A ±J spin glass on the kagome lattice, repeating every 12 sites

The infinite kagome lattice consists of the integer points (x, y) with x and y not both even, with metric R² = x² + xy + y². Spins σ = ±1 have H = −Σ J σσ′, with bonds on the pairs at R² = 1. The couplings have periods (4,0) and (0,4). A cell's sites are a (1,0), b (3,0), c (0,1), d (1,1), e (2,1), f (3,1), g (1,2), h (3,2), i (0,3), j (1,3), k (2,3), l (3,3). Two letters name a bond, which may cross into the next cell. Unless listed, J = 1.

Sample 1: J = −1 on be, ef, gj.
Sample 2: J = −1 on bf, cf, ch, ef, gi, hk, ij, jk, kl.
Sample 3: J = −1 on ac, ak, eg.
Sample 4: J = −1 on ac, ak, bi, cf, de, hl, il, jk, kl.

Bound each sample's ground-state energy per cell, E₀, over all configurations of the infinite lattice.

Per cell, E = −S + 2W, where S is the sum of the strengths |J|, and W is that sum over the broken (positive) terms. A loop with a negative product of J is frustrated: it must break a bond. If such loops are weighted so that those through each term add to at most its strength, their total weight is at most W. Those tried here repeat no letter, and loops must close in the infinite lattice.

Sample 1 has S = 24. Its shortest candidate has 3 terms (gij), and the best weights give W ≥ 1. Breaking gi in every cell would pay for it, but gives adeblk no break. Allowing up to 6, 7, 8 terms (2, 11, 41 candidates) gives 2, 27/10, 3.
The certificate puts weight 1/2 on acfbigj, cdgjilh, efhkjig, acdebilk, adgeblhk, adefblkj. So E₀ ≥ −24 + 2·3 = −18.
Setting σ = +1 on the whole cell breaks be, ef, gj, so W = 3 and E₀ = −18. The shortest loops proved 33% of W. A ground state can break terms with spare strength only at zero density, and here these are cf, ch, fh.

Sample 2 has S = 24. Its shortest candidate has 3 terms (ajk), and the best weights give W ≥ 1. Breaking aj in every cell would pay for it, but gives adeblk no break. Allowing up to 6 terms (4 candidates) gives 3.
The certificate puts weight 1 on acfbij, adeblk, efhkjg. So E₀ ≥ −24 + 2·3 = −18.
Setting σ = +1 only on f, h, i, l breaks bi, bl, jk, so W = 3 and E₀ = −18. The shortest loops proved 33% of W. Strength is spare on cd, ch, dg, gi, hl, il.

Sample 3 has S = 24. Its shortest candidates have 3 terms (acd, ajk, deg), and the best weights give W ≥ 3.
The certificate puts weight 1 on acd, ajk, deg. So E₀ ≥ −24 + 2·3 = −18.
Setting σ = +1 on the whole cell breaks ac, ak, eg, so W = 3 and E₀ = −18. Strength is spare on be, bf, bi, bl, cf, ch, ef, fh, gi, gj, hk, hl, ij, il, kl.

Sample 4 has S = 24. Its shortest candidates have 3 terms (acd, cfh, deg), and the best weights give W ≥ 3.
The certificate puts weight 1 on acd, cfh, deg. So E₀ ≥ −24 + 2·3 = −18.
Setting σ = +1 only on h, k, and reversing all spins with each step of (4,0), breaks ac, de, fh, so W = 3 and E₀ = −18. Strength is spare on aj, ak, be, bf, bi, bl, ef, gi, gj, hk, hl, ij, il, jk, kl.

All this took 0.1 s.